CH⁶⁺ at a bond length of 2.5, 5dδ state: a lower bound for an excited state, by cutting at its nodes

An electron moves around two fixed nuclei on the z axis: A, of charge 6, at z = −1.25, and B, of charge 1, at z = 1.25. Its distances are a from A and b from B. In atomic units, without the constant Coulomb energy between A and B,
  H = −∇²/2 + V, with V = −6/a − 1/b.
Use the prolate spheroidal coordinates λ = 2(a + b)/5 and μ = 2(a − b)/5, and let p = λ² − μ², so that λ ≥ 1, −1 ≤ μ ≤ 1 and V = 4μ/p − 28λ/(5p). The eigenfunctions with angular momentum 2 about the axis can be taken to be (x + iy)² times a function of λ times a function of μ. E is the energy of the one with two nodes in λ and no nodes in μ, named here by its united-atom limit. Numerically, E ≈ −0.896390 (computed). The task is to prove E ≥ −0.897 without a basis set.

With the factor (x + iy)² taken out, 3.125p(H + 0.897) acts as the sum of
  L = −(λ² − 1)∂²/∂λ² − 6λ∂/∂λ + 2.803125λ² − 17.5λ and
  M = −(1 − μ²)∂²/∂μ² + 6μ∂/∂μ + 12.5μ − 2.803125μ².
Let F be L's eigenvalue with two nodes, and G be M's with no nodes. If −0.897 is replaced by a higher energy, F + G falls, because p > 0, and it vanishes at E. So the claim is that F + G ≥ 0. Numerically F ≈ 3.8979 and G ≈ −3.8787, so the two lower bounds can afford to lose 0.0192 between them.

To bound an eigenvalue with n nodes, cut the range at any n points. Vanishing there is n conditions, so by the min–max principle the eigenvalue is at least the lowest of the pieces' own lowest eigenvalues, for functions that vanish at the cuts. Nothing is lost if the cuts are at the true nodes. By Barta's inequality, a piece's lowest eigenvalue is at least the infimum of w = Lφ/φ, or Mφ/φ, for any smooth φ that is positive inside it. Take φ to be exp(−S) times a factor that vanishes at the cuts, with separate coefficients in S on each piece. Each round works on one variable, and first tries moving its cuts, if any are free to move. If there are none, or that wins back too little of the loss, it adds a term instead. The terms to try are drawn at random from a short list, with some constants sized from the computed mean of λ on its outermost piece. They are judged by the total over the pieces, since moving the cuts can share out a gain. Optimized values are only computed. The losses come from the printed numbers, as does the final percentage, which is rounded up.

A hydrogen-like 5d orbital with this energy has its radial nodes at r ≈ 1.63 and 3.60. At that distance from the axis in the midplane, λ = √(1 + 0.64r²), so first cut at λ = 1.6 and 3. With only λ in S, some piece has no bound (computed), so include ln(λ) too.
On 1 ≤ λ ≤ 1.6, with φ = (1.6 − λ) exp(−αλ − β ln(λ)),
  w = −β(λ² − 1)/λ² + 6β + (6α − 17.5)λ + 2.803125λ² − 2β(λ² − 1)/(λ(1.6 − λ)) − 2α(λ² − 1)/(1.6 − λ) + 6λ/(1.6 − λ) − (β/λ + α)²(λ² − 1).
The best choice is α ≈ 3.24 and β ≈ −0.509, for which inf w ≈ 11.7.
On 1.6 ≤ λ ≤ 3, with φ = (3 − λ)(λ − 1.6) exp(−αλ − β ln(λ)),
  w = −β(λ² − 1)/λ² + 6β + (6α − 17.5)λ + 2.803125λ² + 2β(4.6 − 2λ)(λ² − 1)/(λ(3 − λ)(λ − 1.6)) − (2 + 27.6λ − 14λ²)/((3 − λ)(λ − 1.6)) + 2α(4.6 − 2λ)(λ² − 1)/((3 − λ)(λ − 1.6)) − (β/λ + α)²(λ² − 1).
The best choice is α ≈ 0.871 and β ≈ 2.39, for which inf w ≈ 0.8.
On λ ≥ 3, with φ = (λ − 3) exp(−αλ − β ln(λ)),
  w = −β(λ² − 1)/λ² + 6β + (6α − 17.5)λ + 2.803125λ² + 2β(λ² − 1)/(λ(λ − 3)) + 2α(λ² − 1)/(λ − 3) − 6λ/(λ − 3) − (β/λ + α)²(λ² − 1).
The best choice is α ≈ 1.67 and β ≈ −1.38, for which inf w ≈ −2.7.

μ needs no cut.
On −1 ≤ μ ≤ 1, with φ = exp(−αμ),
  w = −α²(1 − μ²) + (12.5 − 6α)μ − 2.803125μ².
The best choice is α ≈ 1.93, for which inf w ≈ −3.954.

Round 1. The bounds lose 6.6 on F and 0.075 on G, so work on F. The lowest piece is λ ≥ 3. A piece's level rises as it shrinks, so adjust the cuts numerically, towards equal bounds. Rounded, the new cuts are at λ = 1.887 and 3.444, and inf w on the pieces is 3.51, 3.51 and 3.52.

Round 2. The bounds lose 0.39 on F and 0.075 on G, so work on F. An attempt to move the cuts gains little. The piece whose bound is furthest below its own computed level is λ ≥ 3.444, where the best S is about 1.674λ − 1.83 ln(λ), for which w is 24.22, 4.14, 4.48, 11.58 and 26.63 at λ = 3.6, 4.3, 5.8, 9.6 and 17. Try another term in S:
  term | inf w on each piece
  1/(5 + λ) | 3.61, 3.52, 3.77
  λ² | 3.62, 3.52, 3.52
  1/(1 + λ) | 3.60, 3.52, 4.49
  ln(1 + λ) | 3.61, 3.52, 4.52
  λ³ | 3.62, 3.52, 3.52
On the unbounded piece, λ² or λ³ would send w to −∞, so neither is ever used there, and the last entry in such a row is just the old bound.
Keep ln(1 + λ), which has the highest total, so that S = αλ + β ln(λ) + γ ln(1 + λ).

Round 3. The bounds lose 0.38 on F and 0.075 on G, so work on F. The lowest piece is 1.887 ≤ λ ≤ 3.444. A piece's level rises as it shrinks, so adjust the cuts numerically, towards equal bounds. Rounded, the new cuts are at λ = 1.8744 and 3.4058, and inf w on the pieces is 3.8697, 3.8691 and 3.8701.

Round 4. The bounds lose 0.029 on F and 0.075 on G, so work on G. The best S is about 1.93μ, for which w is −3.806, −3.954, −3.725, −3.209 and −2.399 at μ = −0.9, −0.5, 0, 0.4 and 0.8. Try another term in S:
  term | inf w
  μ⁶ | −3.9464
  1/(2 + μ) | −3.9250
  μ³ | −3.9197
  ln(2 − μ) | −3.8891
Keep ln(2 − μ), so that S = αμ + β ln(2 − μ).

Round 5. The bounds lose 0.029 on F and 0.010 on G, so work on F. An attempt to move the cuts gains little. The piece whose bound is furthest below its own computed level is λ ≥ 3.4058, where the best S is about 1.48135λ − 12.086 ln(λ) + 13.5 ln(1 + λ), for which w is 9.047, 3.874, 3.870, 7.957 and 57.788 at λ = 3.5, 4.3, 5.8, 9.5 and 16.9. Try another term in S:
  term | inf w on each piece
  1/λ | 3.8784, 3.8700, 3.9114
  λ³ | 3.8823, 3.8700, 3.8701
  ln(5 + λ) | 3.8808, 3.8701, 3.8907
  1/(1 + λ) | 3.8797, 3.8700, 3.9044
  1/(5 + λ) | 3.8802, 3.8700, 3.8768
Keep 1/λ, which has the highest total, so that S = αλ + β ln(λ) + γ ln(1 + λ) + δ/λ.

Round 6. The bounds lose 0.028 on F and 0.010 on G, so work on F. The lowest piece is 1.8744 ≤ λ ≤ 3.4058. A piece's level rises as it shrinks, so adjust the cuts numerically, towards equal bounds. Rounded, the new cuts are at λ = 1.874 and 3.4043, and inf w on the pieces is 3.8867, 3.8877 and 3.8862.

Round 7. The bounds lose 0.012 on F and 0.010 on G, so work on F. An attempt to move the cuts gains little. The piece whose bound is furthest below its own computed level is λ ≥ 3.4043, where the best S is about 1.674116λ + 25.841 ln(λ) − 27.48 ln(1 + λ) + 23.7/λ, for which w is 6.196, 3.891, 3.887, 4.973 and 11.363 at λ = 3.5, 4.3, 5.8, 9.5 and 16.9. Try another term in S:
  term | inf w on each piece
  1/(5 + λ) | 3.8917, 3.8878, 3.9097
  1/(1 + λ) | 3.8916, 3.8878, 3.9113
  λ³ | 3.8921, 3.8878, 3.8862
  ln(5 + λ) | 3.8918, 3.8878, 3.9105
Keep 1/(1 + λ), which has the highest total, so that S = αλ + β ln(λ) + γ ln(1 + λ) + δ/λ + η/(1 + λ).

Round 8. The bounds lose 0.010 on F and 0.010 on G, so work on G. The best S is about 1.73μ − 0.534 ln(2 − μ), for which w is −3.868, −3.889, −3.855, −3.804 and −3.804 at μ = −0.9, −0.5, 0, 0.4 and 0.8. Try another term in S:
  term | inf w
  1/(2 − μ) | −3.8787
  ln(1 + μ²) | −3.8845
  μ² | −3.8809
Keep 1/(2 − μ), so that S = αμ + β ln(2 − μ) + γ/(2 − μ).

The bounds are now about 3.8878 and −3.8787, whose sum is safely positive. So it is enough to prove F ≥ 3.883 and G ≥ −3.883. On each piece, try subsets of the terms, and keep the fewest that leave room for rounding. Round their coefficients one at a time, optimizing the rest again. With these rounded coefficients, each piece's inequality is one for a polynomial on an interval, and is proved by Bernstein subdivision:
  1 ≤ λ ≤ 1.874: φ = (1.874 − λ) exp(−S) with S = 6.905λ − 27.15 ln(λ) − 4.7/λ − 70/(1 + λ) gives w ≥ 3.883
  1.874 ≤ λ ≤ 3.4043: φ = (3.4043 − λ)(λ − 1.874) exp(−S) with S = 1.6792λ − 0.27 ln(1 + λ) gives w ≥ 3.883
  λ ≥ 3.4043: φ = (λ − 3.4043) exp(−S) with S = 1.67425λ + 26.25 ln(λ) − 27.9 ln(1 + λ) + 24/λ gives w ≥ 3.883
  −1 ≤ μ ≤ 1: φ = exp(−S) with S = 1.666μ − 0.78 ln(2 − μ) − 0.2/(2 − μ) gives w ≥ −3.883
Hence F + G ≥ 0, and E ≥ −0.897, which is within 0.069% of the computed E.